Lower bounds from smaller clusters, for an exciton on a neutral double donor with hole mass 1 and electron mass 20

Five point charges move in continuous three-dimensional space, with H = Σ pᵢ²/2mᵢ + Σᵢ<ⱼ qᵢqⱼ/rᵢⱼ and ħ = 1. Particles 1 to 5 have charges +2, −1, −1, −1, +1 and masses ∞, 20, 20, 20, 1. E is the bottom of the spectrum. No exclusion principle is imposed, as if identical particles were bosons or all had different internal states. Labels such as 12 name groups of particles. Bound E by splitting H.

Bounds are rounded outwards (lower ones down, upper ones up). Gaps, and percentages of them, come from the printed numbers.

If H is split into pieces, E is at least the sum of their ground energies. An attraction −g/r with kinetic energy νk²/2, where the momentum k is conjugate to the separation, has the ground energy −g²/(2ν). An isolated pair has ν = 1/mᵢ + 1/mⱼ:
attracting pairs | g | ν | energy alone
12, 13, 14 | 2 | 0.05 | −40
25, 35, 45 | 1 | 1.05 | −10/21

Drop the repulsions (15, 23, 24, 34) and divide each particle's kinetic energy equally among its attractions. Rounded down, the pairs get ν₁₂ = ν₁₃ = ν₁₄ = 0.025; ν₂₅ = ν₃₅ = ν₄₅ = 0.3583, so E ≥ −½[3 × 4/0.025 + 3 × 1/0.3583] ≥ −244.19. Better, particle 2 gives all to 12; 3 gives all to 13; 4 gives all to 14; 5 gives 1/3 to 25, 1/3 to 35 and 1/3 to 45. Then ν₁₂ = ν₁₃ = ν₁₄ = 0.05; ν₂₅ = ν₃₅ = ν₄₅ = 1/3, and E ≥ −½[3 × 4/0.05 + 3 × 1/(1/3)] = −124.50. Letting each k mix in the other particles' momenta was found to gain under 2%.

A triple can also keep part of a repulsion. Each takes a positive part of the kinetic form, which fixes its three ν (rounded here, with their shares of the isolated values; the rest of each is spent in triples that lack that pair). Its energy is at least inf (hφ)/φ for its Hamiltonian h and any φ > 0 (Barta). Here log φ is a polynomial of 255 terms in compactified distances, and Bernstein expansions verify the infimum. With optimized shares:
123 (and likewise 124, 134): potential −0.96/r₁₂ − 0.96/r₁₃ + 1/r₂₃, with ν₁₂ = 0.02368 (47%), ν₁₃ = 0.02368 (47%), ν₂₃ = 0.04299 (43%). Its pair 12 alone would have −19.46, and the triple is above −20.096.
125 (and likewise 135, 145): potential −0.08/r₁₂ − 1/r₂₅ + (2/3)/r₁₅, with ν₁₂ = 0.002545 (5.1%), ν₂₅ = 0.350112 (33%), ν₁₅ = 0.332366 (33%). Its pair 25 alone would have −1.428, and the triple is above −1.968, by a smaller φ of 107 terms.
No attraction goes to 235, 245 or 345. So E ≥ −3 × 20.096 − 3 × 1.968 ≥ −66.20.

From above, 300 correlated Gaussians give E ≤ −61.51, in ball arithmetic. Relative to that energy:
pieces | E ≥ | gap | seconds
pairs, equal shares | −244.19 | 297% | –
pairs, tuned shares | −124.50 | 102% | –
triples | −66.20 | 7.6% | 97
Thus −66.20 ≤ E ≤ −61.51, from the row for triples. Triples close 93% of the gap that pairs leave.

The rest is uncertified. The triples' own trial energies add up to −64.14, so up to about 44% of their gap comes from bounding them, and the rest from the splitting. With the repulsions dropped, the best triples would give about −124. In the Gaussian state the repulsion is 1.96 (15) and 42.6 (23, 24, 34), or 71% of the pairs' gap of 62.99. Each triple's mean in that state exceeds its bound. The last column is the loss, relative to |E|, of the best splitting without that triple and its copies.
triple | mean | excess, over all copies | loss without it
123 (×3) | −19.178 | 2.754 | 91%
125 (×3) | −1.328 | 1.920 | 5.1%

The relaxations' optimal ⟨1/r⟩, beside the Gaussian state's:
pairs | coupling | triples' optimum | Gaussians
12, 13, 14 | −2 | 27 | 27.4
15 | +2 | 0.86 | 0.980
23, 24, 34 | +1 | 11 | 14.2
25, 35, 45 | −1 | 1.3 | 0.979